Choosing moments to bound the energy of a square antiprism in the Hubbard model

The eight sites have one orbital each, and the 16 bonds are 1–2–…–8, 1–3, 1–7, 1–8, 2–4, 2–8, 3–5, 4–6, 5–7 and 6–8. The Hamiltonian is H = −t Σ hᵢⱼ + U Σ nᵢ↑nᵢ↓, where hᵢⱼ = Σσ (c†ᵢσ cⱼσ + h.c.) hops along a bond. Here t = 1 and U = 4, so energies are in units of t.

E₀ is the lowest energy of this finite lattice model with seven electrons. Which of 10 families of constraints raise a lower bound on it most cheaply?

Bounds are rounded outwards (lower ones down, upper ones up). Unless stated otherwise, gaps and percentages come from the printed numbers.

The one-electron levels are −4, −1.414 (twice), 0, 1.414 (twice) and 2 (twice), so seven free electrons leave an open shell, with one in the orbital at 0, at a total of −13.66. With the interaction, the best determinant found gives E₀ ≤ −7.6568, and a Lanczos vector of spin 1/2 over 3920 determinants gives E₀ ≤ −8.9122. Their difference, 1.2554, serves as the correlation energy.

A ground state chosen with total Sᶻ = ½ makes the matrix ⟨A†B⟩ positive semidefinite for A, B in any list of operators, and has ⟨A†(Σnᵢ − 7)⟩ = ⟨A†(Sᶻ − ½)⟩ = 0, so the least ⟨H⟩ under these conditions is a lower bound. The first list has 1, cᵢσ, nᵢ, nᵢ↑nᵢ↓, cᵢ↑cᵢ↓, the spins Sᵢ and their adjoints. Averaging over the 16 permutations of the sites that preserve H leaves 43 unknown moments, and the bound is −13.6569, which up to rounding is no better than dropping the interaction. No state has the optimal moments found. They make site 1 empty, single and double with probabilities p₀ = 0.125, p₁ = 0.875 and p₂ = 0.000, for which Cauchy–Schwarz limits √(⟨h₁₂⟩² + ⟨h₁₃⟩² + ⟨h₁₇⟩² + ⟨h₁₈⟩²) to √(8p₁)(√p₀ + √p₂) = 0.94, yet they have √(0.957² + 0.750² + 0.750² + 0.957²) = 1.72.

At site 1 the equations of motion are
  [c₁↑, H] = −c₂↑ − c₃↑ − c₇↑ − c₈↑ + 4n₁↓c₁↑,
  [n₁↓c₁↑, H] = 4n₁↓c₁↑ − (n₁↓c₂↑ − S⁻₁c₂↓ + c†₂↓c₁↑c₁↓) − (n₁↓c₃↑ − S⁻₁c₃↓ + c†₃↓c₁↑c₁↓) − (n₁↓c₇↑ − S⁻₁c₇↓ + c†₇↓c₁↑c₁↓) − (n₁↓c₈↑ − S⁻₁c₈↓ + c†₈↓c₁↑c₁↓).
They suggest some of these 10 candidates, each taken together with adjoints, spin-rotated images and i ↔ j:
- Hubbard operators: nᵢ↓cᵢ↑ on the 8 sites
- bond hops: c†ᵢσ cⱼσ′ on the 16 bonds
- bond pairs: cᵢσ cⱼσ′ on the 16 bonds
- spin-dressed electrons: Sᶻᵢcⱼ↑ + S⁻ᵢcⱼ↓ on the 16 bonds
- charge-dressed electrons: nᵢcⱼ↑ on the 16 bonds
- pair-dressed holes: c†ⱼ↓cᵢ↑cᵢ↓ on the 16 bonds
- exchange operators: Sᵢ·Sⱼ on the 16 bonds
- distant spin dressings: Sᶻᵢcₖ↑ + S⁻ᵢcₖ↓ on the 12 pairs i, k two bonds apart
- three-site density matrices: ρ ⪰ 0 on the 32 connected triples
- stationarity conditions: ⟨[H, A†B]⟩ = 0, true of any eigenstate, for A and B of the form cᵢ↑ or nᵢ↓cᵢ↑

Each round tries every candidate left. The table gives the share of the remaining gap that it closes, and in brackets the moments that it adds. Of those that close at least 2% and a third of the round's largest share, the best per added moment is kept. A row ends when its family is kept. We stop after six rounds. Figures for sets whose bounds aren't printed use unrounded values.

candidate | round 1 | round 2 | round 3 | round 4 | round 5 | round 6
Hubbard operators | 80% (16)
bond hops | 68% (144) | 5% (140) | 3% (117) | 2% (102) | 10% (88)
bond pairs | 37% (78) | 0% (74) | 0% (64) | 0% (64) | 8% (47) | 3% (29)
spin-dressed electrons | 0% (109) | 54% (122)
charge-dressed electrons | 41% (99) | 17% (109) | 15% (180) | 8% (218) | 25% (280) | 18% (274)
pair-dressed holes | 28% (94) | 9% (114) | 15% (187) | 13% (227)
exchange operators | 0% (31) | 0% (31) | 0.1% (27) | 0.1% (17) | 0.3% (17) | 1% (27)
distant spin dressings | 0% (72) | 11% (82) | 38% (148)
three-site density matrices | 53% (373) | 12% (357) | 7% (295) | 4% (274) | 18% (219) | 11% (206)
stationarity conditions | 0% (8) | 0% (8) | 0% (8) | 0% (8) | 4% (4) | 1% (4)

round | added | moments | largest block | seconds for the kept set | E₀ ≥ | gap/correlation energy
1 | Hubbard operators | 59 | 6 | 0.06 | −9.8551 | 75%
2 | spin-dressed electrons | 181 | 12 | 0.2 | −9.3487 | 35%
3 | distant spin dressings | 329 | 18 | 0.6 | −9.1839 | 22%
4 | pair-dressed holes | 556 | 26 | 1.3 | −9.1499 | 19%
5 | bond hops | 644 | 26 | 1.9 | −9.1251 | 17%
6 | charge-dressed electrons | 918 | 34 | 7.3 | −9.0858 | 14%

The spin-dressed electrons work together with the Hubbard operators: they raise the bound by under 0.001 in round 1, but by 0.5064 in round 2. Once the Hubbard operators are in, the gain from bond hops falls from 3.249 to 0.050. Leaving one family out of the final set multiplies its gap by 3.8 (Hubbard operators), 3.1 (spin-dressed electrons), 1.61 (distant spin dressings), 1.38 (pair-dressed holes), 1.03 (bond hops) and 1.23 (charge-dressed electrons).

Here are some uncertified moments of the optima found, beside the symmetry-averaged trial state's. Spin correlations are left out where the energy needn't fix them yet.

moment | round 1 | round 2 | round 6 | trial state
⟨n₁↑n₁↓⟩ | 0.073 | 0.091 | 0.098 | 0.109
⟨h₁₂⟩ | 0.796 | 0.809 | 0.834 | 0.860
⟨h₁₃⟩ | 0.730 | 0.722 | 0.694 | 0.688
⟨S₁·S₂⟩ | – | −0.123 | −0.127 | −0.121
⟨S₁·S₃⟩ | – | −0.097 | −0.074 | −0.063

The mean occupations per one-electron orbital, each rounded on its own, are:

level | round 1 | round 2 | round 6 | trial state
−4.000 | 1.970 | 1.930 | 1.928 | 1.927
−1.414 | 1.775 | 1.804 | 1.829 | 1.865
0.000 | 1.018 | 1.124 | 1.022 | 0.989
1.414 | 0.197 | 0.085 | 0.110 | 0.096
2.000 | 0.035 | 0.083 | 0.087 | 0.081

With the multipliers checked in interval arithmetic, the families kept give −9.0858 ≤ E₀ ≤ −8.9122. For other values of U, here is the bracket with the first list and Hubbard operators, and the share of it that one more family closes.

U | −8 | −2 | 1 | 2 | 8 | 16
E₀ ≤ | −30.460 | −16.970 | −12.234 | −10.968 | −6.523 | −4.897
E₀ ≥ | −32.347 | −17.323 | −12.332 | −11.309 | −8.156 | −6.588
bond hops | 1% | 5% | 6% | 6% | 6% | 7%
bond pairs | 0% | 0% | 0% | 0% | 0.1% | 1%
spin-dressed electrons | 9% | 30% | 55% | 56% | 50% | 51%
charge-dressed electrons | 25% | 36% | 37% | 28% | 13% | 16%
pair-dressed holes | 19% | 25% | 18% | 14% | 7% | 5%
exchange operators | 0% | 0% | 0% | 0% | 0% | 0%
distant spin dressings | 6% | 14% | 17% | 13% | 12% | 18%
three-site density matrices | 27% | 30% | 22% | 17% | 14% | 24%
stationarity conditions | 0% | 0% | 0% | 0% | 0% | 0%